Covering a molecule with small reduced density matrices: 6 electrons in 9 orbitals of AlSe⁺ at 4.30 Å

AlSe⁺, with its nuclei 4.30 Å apart along z. We keep 6 electrons in 9 localized ROHF/def2-SVP orbitals of the triplet, and freeze the other 40. Filled in the mean field: 1 = s(Se), 2 = px(Se). Half filled: 3 = pz(Se), 4 = py(Se). Empty: 5 = px(Al), 6 = pz(Al), 7 = outer px(Se), 8 = outer dxz(Se), 9 = outer dxy(Se). Outer orbitals lie beyond the valence shells.

H = Σ h_pq E_pq + ½ Σ (pq|rs)(E_pq E_rs − δ_qr E_ps), where E_pq = a_p†a_q + b_p†b_q, and a and b annihilate up and down electrons. Our bounds are for this finite model, defined by these rounded integrals, with h_pq = h_qp, (pq|rs) = (qp|rs) = (rs|pq) and all others zero. Repulsion integrals under 5 were replaced by their mean field. All energies are in millihartree.
h11 = −2981, h22 = −2412, h33 = −2419, h44 = −2430, h55 = −905, h66 = −982, h77 = −1544, h88 = −1817, h99 = −1816, h13 = −6, h16 = 48, h25 = 47, h27 = 396, h28 = −28, h36 = −132, h57 = −45, h58 = −4, h78 = −9
(11|11) = 483, (11|22) = 431, (11|33) = 431, (11|44) = 435, (11|55) = 120, (11|66) = 135, (11|77) = 391, (11|88) = 448, (11|99) = 448, (22|22) = 426, (22|33) = 377, (22|44) = 381, (22|55) = 118, (22|66) = 131, (22|77) = 382, (22|88) = 421, (22|99) = 421, (33|33) = 426, (33|44) = 381, (33|55) = 124, (33|66) = 141, (33|77) = 345, (33|88) = 420, (33|99) = 384, (44|44) = 434, (44|55) = 117, (44|66) = 131, (44|77) = 348, (44|88) = 387, (44|99) = 425, (55|55) = 312, (55|66) = 277, (55|77) = 118, (55|88) = 120, (55|99) = 117, (66|66) = 311, (66|77) = 130, (66|88) = 134, (66|99) = 130, (77|77) = 359, (77|88) = 377, (77|99) = 377, (88|88) = 458, (88|99) = 415, (99|99) = 459
(12|12) = 94, (13|13) = 94, (14|14) = 95, (17|17) = 35, (18|18) = 44, (19|19) = 44, (23|23) = 24, (24|24) = 25, (27|27) = 65, (28|28) = 72, (29|29) = 72, (34|34) = 25, (36|36) = 6, (37|37) = 10, (38|38) = 71, (39|39) = 10, (47|47) = 9, (48|48) = 11, (49|49) = 72, (56|56) = 17, (78|78) = 17, (79|79) = 17, (89|89) = 22
(11|16) = −12, (11|25) = −10, (11|27) = −104, (11|28) = 10, (11|36) = 33, (11|57) = 8, (22|16) = −9, (22|25) = −10, (22|27) = −84, (22|28) = 7, (22|36) = 26, (22|57) = 7, (33|13) = 5, (33|16) = −8, (33|25) = −8, (33|27) = −75, (33|36) = 30, (33|57) = 7, (33|78) = 6, (44|16) = −10, (44|25) = −8, (44|27) = −76, (44|28) = 6, (44|36) = 27, (44|57) = 6, (55|13) = −16, (55|25) = 5, (55|28) = 12, (55|36) = −14, (55|57) = −9, (66|13) = −20, (66|28) = 15, (66|36) = −16, (66|57) = −7, (77|13) = 6, (77|16) = −8, (77|25) = −8, (77|27) = −71, (77|36) = 23, (77|57) = 6, (88|16) = −9, (88|25) = −10, (88|27) = −86, (88|28) = 6, (88|36) = 31, (88|57) = 7, (99|13) = 5, (99|16) = −10, (99|25) = −10, (99|27) = −86, (99|28) = 5, (99|36) = 27, (99|57) = 7
(12|17) = −42, (12|18) = 5, (12|37) = −7, (12|38) = −71, (12|49) = −72, (12|68) = −9, (13|16) = 11, (13|27) = −7, (13|28) = −71, (13|78) = 20, (14|29) = −72, (14|79) = 21, (16|28) = −9, (17|38) = 28, (17|49) = 29, (18|23) = −32, (18|37) = 9, (19|24) = −33, (19|47) = 10, (23|37) = −6, (24|47) = −6, (27|36) = −9, (28|78) = −17, (29|79) = −17, (34|89) = 19, (37|38) = 6, (37|49) = 5, (38|49) = 50, (38|68) = 9, (39|48) = 10, (49|68) = 7

We want to raise a lower bound on the energy E of the lowest triplet by treating small clusters of orbitals exactly. Which clusters should they be, and how much does it matter that they agree where they overlap? The variational 2-RDM (two-electron reduced density matrix) lower bound, or bootstrap, is a semidefinite program. Its unknowns are the one- and two-body moments (expectation values), and it minimizes ⟨H⟩ under conditions that the true state meets. The moments that it finds, the minimizer, need not be those of any state. They can be taken real, and averaged over spin rotations and the changes of orbitals' signs that leave H unchanged. For an open shell, averaging over rotations makes the program smaller but the bound weaker. We start with the sum rules ⟨N⟩ = 6, ⟨E_pq N⟩ = 6⟨E_pq⟩ and ⟨S²⟩ = 2, and with ⟨O†O⟩ ≥ 0 for every O that removes two electrons (the P condition), adds two (Q) or moves one (G). At each step we try several further conditions, and keep the cheapest that gains at least nine tenths as much as the best.

For orbital 1, say, α1 = a1†a1, β1 = b1†b1, α1′ = 1 − α1, n1 = E11, m1 = 2 − n1, q1 = n1 − 1, S1 is its spin, and z1, s1 and d1 project on zero, single and double occupation. A configuration lists the number of electrons in each orbital. The upper bound comes from a truncated configuration-interaction (CI) trial state, here CI in the configurations 212100000, 121100010, 102200001, 122000001, 211101000, 210100020, 211000011, 022100100, 012100002, 111100110, 012100020 and 201101100, at −9855.663. Its main configurations, with their weights rounded down, are 212100000 98.0%, 121100010 0.42%, 102200001 0.39%, 122000001 0.35%, 210100020 0.19%, 211101000 0.17%. We build several such states with the help of full CI, which is affordable here, and pick one with a small error. Full CI also guides the search, by showing how much is left to gain. Numbers are computed in floating point unless they are called proved. Proved bounds are rounded outwards. Unproved energies and gains can be off by 1 in their last digit, as we round them so that they add up. Working uses the printed numbers, an expectation value given without working uses the unrounded moments, and a 0 may be a small number rounded.

Step 1. P, Q and G give −9882.895, which leaves a gap of 27.232. We show a few of the moments, rounded, in units of 10⁻⁴. We mostly pick ones that differ a lot from the trial state's, or that a test below depends on.
moment | meaning | trial state | minimizer
m3 | holes in pz(Se) | 120 | 4812
q2 | excess electrons in px(Se) | 41 | 2994
m3n6 | holes in pz(Se) times electrons in pz(Al) | 20 | 178
m3q4 | holes in pz(Se) times excess electrons in py(Se) | −13 | 1717
q2n8 | excess electrons in px(Se) times electrons in outer dxz(Se) | 43 | −144
E31E82 | electrons from s(Se) to pz(Se) and from px(Se) to outer dxz(Se) | 16 | 770
E41E92 | electrons from s(Se) to py(Se) and from px(Se) to outer dxy(Se) | 639 | 1159
Against the trial state, the minimizer changes the terms of H that move no electrons by +34.03. Among the others, it saves most on moving two electrons from s(Se) and px(Se) to pz(Se) and outer dxz(Se) (−11.08), then two electrons from s(Se) and px(Se) to py(Se) and outer dxy(Se) (−8.15), then two electrons from pz(Se) and py(Se) to outer dxz(Se) and outer dxy(Se) (−6.90).

Erdahl's T1 condition is ⟨O†O + OO†⟩ ≥ 0 for any sum O of products of three annihilators. The three-body terms cancel. T2 is like T1, but for products of a creator followed by two annihilators. The negative eigenvalues of the whole T1 matrix, over spin orbitals, add up to −3912 in those units, with most weight on products of the orbitals 129 (12%), 128 (12%), 228 (6%) and 189 (5%). Those of T2 add up to −13010, led by 3†19 (4%), 9†19 (4%), 1†19 (4%) and 1†12 (3%).

To find the numbered tests, we scan thousands of simple inequalities at the minimizer, and pick a few that it breaks, favouring short ones with a large estimated gain.

(1) X = m3 − q4 − n5 − n6, or 3 less the electrons in pz(Se), py(Se), px(Al) and pz(Al), takes integer values, so X² ≥ X.
⟨X⟩ = ⟨m3 − q4 − n5 − n6⟩ = 4812 − 1480 − 1 − 103 = 3228
⟨X²⟩ = ⟨1 + m3 + n5 + n6 + 2 z3 − s4 + 2 d5 + 2 d6 − 2 m3q4 − 2 m3n5 − 2 m3n6 + 2 q4n5 + 2 q4n6 + 2 n5n6⟩ = 10000 + 4812 + 1 + 103 + 2(31) − 8476 + 2(0) + 2(1) − 2(1717) − 2(1) − 2(178) + 2(0) + 2(−2) + 2(0) = 2708
⟨½X(X − 1)⟩ = ½(2708) − ½(3228) = −260, which is impossible. The trial state gives 73.

(2) X = α2 + β2 + β8 + β9 − α1′ − 1 takes integer values, so X(X − 1) ≥ 0.
⟨½X(X − 1)⟩ = ⟨1 + 2 α1′ − α2 − β2 − β8 − β9 − α1′α2 − α1′β2 − α1′β8 − α1′β9 + α2β2 + α2β8 + β2β8 + α2β9 + β2β9 + β8β9⟩ = 10000 + 2(133) − 6497 − 6497 − 110 − 109 − 105 − 36 − 96 − 101 + 3028 + 36 + 1 + 34 + 7 + 56 = −123, which is impossible. The trial state gives 65.

We can ask that a few orbitals have a positive reduced density matrix, with only the electron numbers and spins that the other orbitals can complete. Its higher moments are new unknowns, shared with any other condition on those orbitals.
A condition's cost is its number of Lagrange multipliers: one for an equation or inequality, and r(r + 1)/2 for each spin block with r rows, which makes 10044 for P, Q and G. Its least eigenvalue is that of its matrix at the current minimizer, in the moments' units, with a row for each distinct product of operators. Its gain is the rise in the bound when we add it and solve again. A density matrix has a row for each allowed state. Higher moments are chosen to make the least eigenvalue as large as possible, even where kept conditions share them.
We rank the small sets of orbitals by an estimate of their gain, and try the leading ones and a few others. Once we have kept two sets of four orbitals, we rank only sets of three, and try a set of four only if a test points to it or it was a runner-up in the last step.
condition | cost | least eigenvalue | gain
density matrix of {1,2,7} | 104 | −3.0 | 0.767
density matrix of {1,2,8} | 104 | −3.5 | 1.377
density matrix of {1,3,9} | 104 | −5.3 | 0.989
density matrix of {4,8,9} | 104 | −5.6 | 1.485
density matrix of {1,2,3,8} | 879 | −3.6 | 9.966
density matrix of {1,2,4,9} | 879 | −4.1 | 9.436
density matrix of {1,2,8,9} | 879 | −1.5 | 3.466
density matrix of {3,4,5,6} | 879 | −2.2 | 0.979
We keep the density matrix of {1,2,3,8}, and the gap falls to 17.266.

T2′ extends T2 by letting each of its two squares add its own single annihilators, on any of the same orbitals, to O. Braces limit O to some orbitals. Doublet or quartet limits O to that spin. An independent density matrix keeps its higher moments to itself, which matters only if it has two or more orbitals in common with another. Three-positivity is ⟨O†O⟩ ≥ 0 for every O with terms of degree one and three, with the three-body moments as new unknowns.
How much of that density matrix was needed? Each of these follows from it, and is tried in its place.
condition | cost | least eigenvalue | gain | part of its gain
T1 on {1,2,3,8} | 220 | −130 | 1.789 | 18%
quartet T2 on {1,2,3,8} | 300 | −68 | 1.827 | 18%
density matrices of {1,2,3}, {1,2,8}, {1,3,8} and {2,3,8} | 416 | −7.9 | 3.015 | 30%
independent density matrices of {1,2,3}, {1,2,8}, {1,3,8} and {2,3,8} | 416 | – | 2.944 | 30%
T2′ on {1,2,3,8} | 2928 | −182 | 5.753 | 58%
T1 on {1,2,3,8} plus T2′ on {1,2,3,8} | 3148 | – | 5.972 | 60%
three-positivity on {1,2,3,8} | 5732 | −179 | 9.157 | 92%

Step 2. The unit is now 10⁻³.
moment | meaning | trial state | minimizer
d9 | outer dxy(Se) doubly occupied | 0 | 9
m3 | holes in pz(Se) | 12 | 474
q2 | excess electrons in px(Se) | 4 | 305
S4·S9 | spin correlation of py(Se) and outer dxy(Se) | 0 | −5
E41E92 | electrons from s(Se) to py(Se) and from px(Se) to outer dxy(Se) | 64 | 108

(3) The spin of py(Se) can couple to outer dxy(Se) only while that holds one electron, and S4·S9 is −¾ in a singlet and ¼ in a triplet. So S4·S9 ≥ −¾ s9.
⟨¾ s9 + S4·S9⟩ = ¾(1) + (−5) = −4.25, which is impossible. The trial state gives 6.7.

(4) The spin of outer dxy(Se) can't pair fully with px(Se), py(Se) and outer dxz(Se) at once. They have spin j ≤ 3/2, and its product with a spin ½ is at least −(j + 1)/2. So S9·(S2 + S4 + S8) ≥ −(5/4) s9.
⟨(5/4) s9 + S2·S9 + S4·S9 + S8·S9⟩ = (5/4)(1) + (−3) + (−5) + (−1) = −7.75, which is impossible. The trial state gives 11.

condition | cost | least eigenvalue | gain if independent | gain
density matrix of {4,9} | 15 | −1.0 | – | 0.578
density matrix of {1,2,9} | 104 | −0.50 | 1.725 | 1.851
density matrix of {1,4,9} | 104 | −0.49 | – | 1.227
density matrix of {1,8,9} | 104 | −0.20 | 1.137 | 1.148
density matrix of {2,5,6} | 104 | 0 | – | 0.000
density matrix of {1,2,4,9} | 879 | −0.36 | 7.306 | 7.513
density matrix of {1,2,8,9} | 879 | −0.15 | 2.421 | 2.711
density matrix of {1,4,8,9} | 879 | −0.13 | 2.247 | 2.319
density matrix of {2,4,8,9} | 879 | −0.10 | 1.591 | 1.919
We keep the density matrix of {1,2,4,9}, and the gap falls to 9.753.

Step 3. The unit is now 10⁻⁴.
moment | meaning | trial state | minimizer
m3 | holes in pz(Se) | 120 | 2817
q2 | excess electrons in px(Se) | 41 | 2465
m3n9 | holes in pz(Se) times electrons in outer dxy(Se) | 13 | 182
S3·S4 | spin correlation of pz(Se) and py(Se) | −3 | 664
E31E82 | electrons from s(Se) to pz(Se) and from px(Se) to outer dxz(Se) | 16 | 320

The negative eigenvalues of T1 add up to −536, led by 139 (11%), 349 (8%), 348 (8%) and 346 (7%). Those of T2 add up to −2021, led by 7†47 (4%), 7†17 (3%), 7†37 (3%) and 8†19 (3%).

(5) This tests the amplitude for moving two electrons from pz(Se) and outer dxy(Se) to py(Se) and outer dxz(Se) with the T1 operators u = a3b3a9, v = a3b4a8 and w = b3a4a8, writing (u,v) for ⟨u†v + vu†⟩.
(u,u) = ⟨α3β3α9 + α3′β3′α9′⟩ = ⟨α9 + α3′β3′ − α3′α9 − β3′α9⟩ = 73 + 36 − 37 − 54 = 18
(v,v) = ⟨α3β4α8 + α3′β4′α8′⟩ = ⟨α3′ − α3′β4 − α3′α8 + β4α8⟩ = 1409 − 937 − 55 + 17 = 434
(w,w) = ⟨β3α4α8 + β3′α4′α8′⟩ = ⟨β3′ − β3′α4 − β3′α8 + α4α8⟩ = 1409 − 937 − 33 + 32 = 471
(u,v) = ⟨a8†b4†b3a9⟩ = −17
(u,w) = ⟨−a4†a8†a9a3⟩ = 33
(v,w) = ⟨−a3†b4†b3a4⟩ = 442
For O = u + v − w, (O,O) = 18 + 434 + 471 + 2(−17) − 2(33) − 2(442) = −61, which is impossible. The trial state gives 62.

condition | cost | least eigenvalue | gain if independent | gain
density matrix of {1,2,7} | 104 | −0.64 | 0.475 | 0.485
density matrix of {1,3,6} | 104 | −0.09 | 0.007 | 0.050
density matrix of {1,8,9} | 104 | −1.8 | 0.455 | 0.491
density matrix of {2,4,7} | 104 | −1.3 | 0.189 | 0.195
density matrix of {3,4,8,9} | 879 | −0.71 | 0.766 | 0.839
We keep the density matrix of {3,4,8,9}, and the gap falls to 8.914.

Step 4.
moment | meaning | trial state | minimizer
d7 | outer px(Se) doubly occupied | 0 | 21
m3 | holes in pz(Se) | 120 | 2255
q2 | excess electrons in px(Se) | 41 | 1929
S7·S9 | spin correlation of outer px(Se) and outer dxy(Se) | 0 | −12
E31E82 | electrons from s(Se) to pz(Se) and from px(Se) to outer dxz(Se) | 16 | 259
Against the trial state, the minimizer changes the terms of H that move no electrons by +13.29. Among the others, it saves most on moving two electrons from s(Se) and px(Se) to pz(Se) and outer dxz(Se) (−3.51), then two electrons from s(Se) and px(Se) to py(Se) and outer dxy(Se) (−2.67), then two electrons from s(Se) and py(Se) to outer px(Se) and outer dxy(Se) (−2.45).

(6) W = 3 S7·S9 + 2 S7·S8 vanishes unless outer px(Se) has an unpaired electron. If only orbital 9 has one too, W ≥ −9/4, and if only 8 has, W ≥ −3/2. If both have, W is 5/4 in the quartet and −5/4 ± ½√7 in the doublets. So, rounding down, W ≥ −(21/8) s7.
⟨(21/8) s7 + 3 S7·S9 + 2 S7·S8⟩ = (21/8)(12) + 3(−12) + 2(−9) = −22.5, which is impossible. The trial state gives 30.

condition | cost | least eigenvalue | gain if independent | gain
density matrix of {1,2,7} | 104 | −0.68 | 0.476 | 0.501
density matrix of {1,8,9} | 104 | −0.92 | 0.318 | 0.539
density matrix of {2,4,7} | 104 | −1.3 | 0.170 | 0.176
density matrix of {3,5,6} | 104 | 0 | – | 0.000
density matrix of {7,8,9} | 104 | −0.30 | 0.106 | 0.107
We keep the density matrix of {1,8,9}, and the gap falls to 8.375.

Step 5.
moment | meaning | trial state | minimizer
d7 | outer px(Se) doubly occupied | 0 | 21
m3 | holes in pz(Se) | 120 | 2290
q2 | excess electrons in px(Se) | 41 | 1983
S7·S9 | spin correlation of outer px(Se) and outer dxy(Se) | 0 | −16
E31E82 | electrons from s(Se) to pz(Se) and from px(Se) to outer dxz(Se) | 16 | 243

The negative eigenvalues of T1 add up to −333, led by 346 (9%), 348 (8%), 247 (7%) and 139 (7%). Those of T2 add up to −1528, led by 7†17 (5%), 7†47 (5%), 7†37 (5%) and 7†27 (3%).

(7) W = 3 S7·S8 + 2 S7·S9 vanishes unless outer px(Se) has an unpaired electron. If only orbital 8 has one too, W ≥ −9/4, and if only 9 has, W ≥ −3/2. If both have, W is 5/4 in the quartet and −5/4 ± ½√7 in the doublets. So, rounding down, W ≥ −(21/8) s7.
⟨(21/8) s7 + 3 S7·S8 + 2 S7·S9⟩ = (21/8)(13) + 3(−9) + 2(−16) ≈ −24.9, which is impossible. The trial state gives 28.1.

condition | cost | least eigenvalue | gain if independent | gain
density matrix of {1,2,7} | 104 | −0.84 | 0.507 | 0.525
density matrix of {2,4,7} | 104 | −1.1 | 0.157 | 0.164
density matrix of {2,7,9} | 104 | −0.57 | 0.192 | 0.247
density matrix of {5,7,9} | 104 | −0.24 | – | 0.041
density matrix of {7,8,9} | 104 | −0.39 | 0.129 | 0.129
We keep the density matrix of {1,2,7}, and the gap falls to 7.850.

These five additions cost 2845. Leaving out each addition in turn would lose 5.516, 5.383, 0.889, 0.563 and 0.525. For comparison, P, Q and G would leave 18.622 with all of T1 at a cost of 32490, or 2.788 with all of T2′ at a cost of 332028.

For the member of the multiplet with Sz = S, which S₊ annihilates, instead of the average over rotations, P, Q and G alone would cost 29151 and leave an energy gap of 11.719.

For the conditions that we kept, the Lagrange multipliers write H as a constant plus terms with nonnegative expectation values (a sum-of-squares certificate, too long to print). Rounding them and the trial state, checking in exact arithmetic and rounding the result outwards proves −9863.514 ≤ E ≤ −9855.663.
Evaluating the certificate in the trial state shows where the remaining gap is, rounded so as to add up: 1.404 in P, 0.452 in Q, 3.161 in G, 0.891 in the density matrix of {1,2,3,8}, 0.601 in the density matrix of {1,2,4,9}, 0.784 in the density matrix of {3,4,8,9}, 0.146 in the density matrix of {1,8,9} and 0.411 in the density matrix of {1,2,7}. Full CI gives −9857.857, so 2.194 of the gap is the trial state's own error.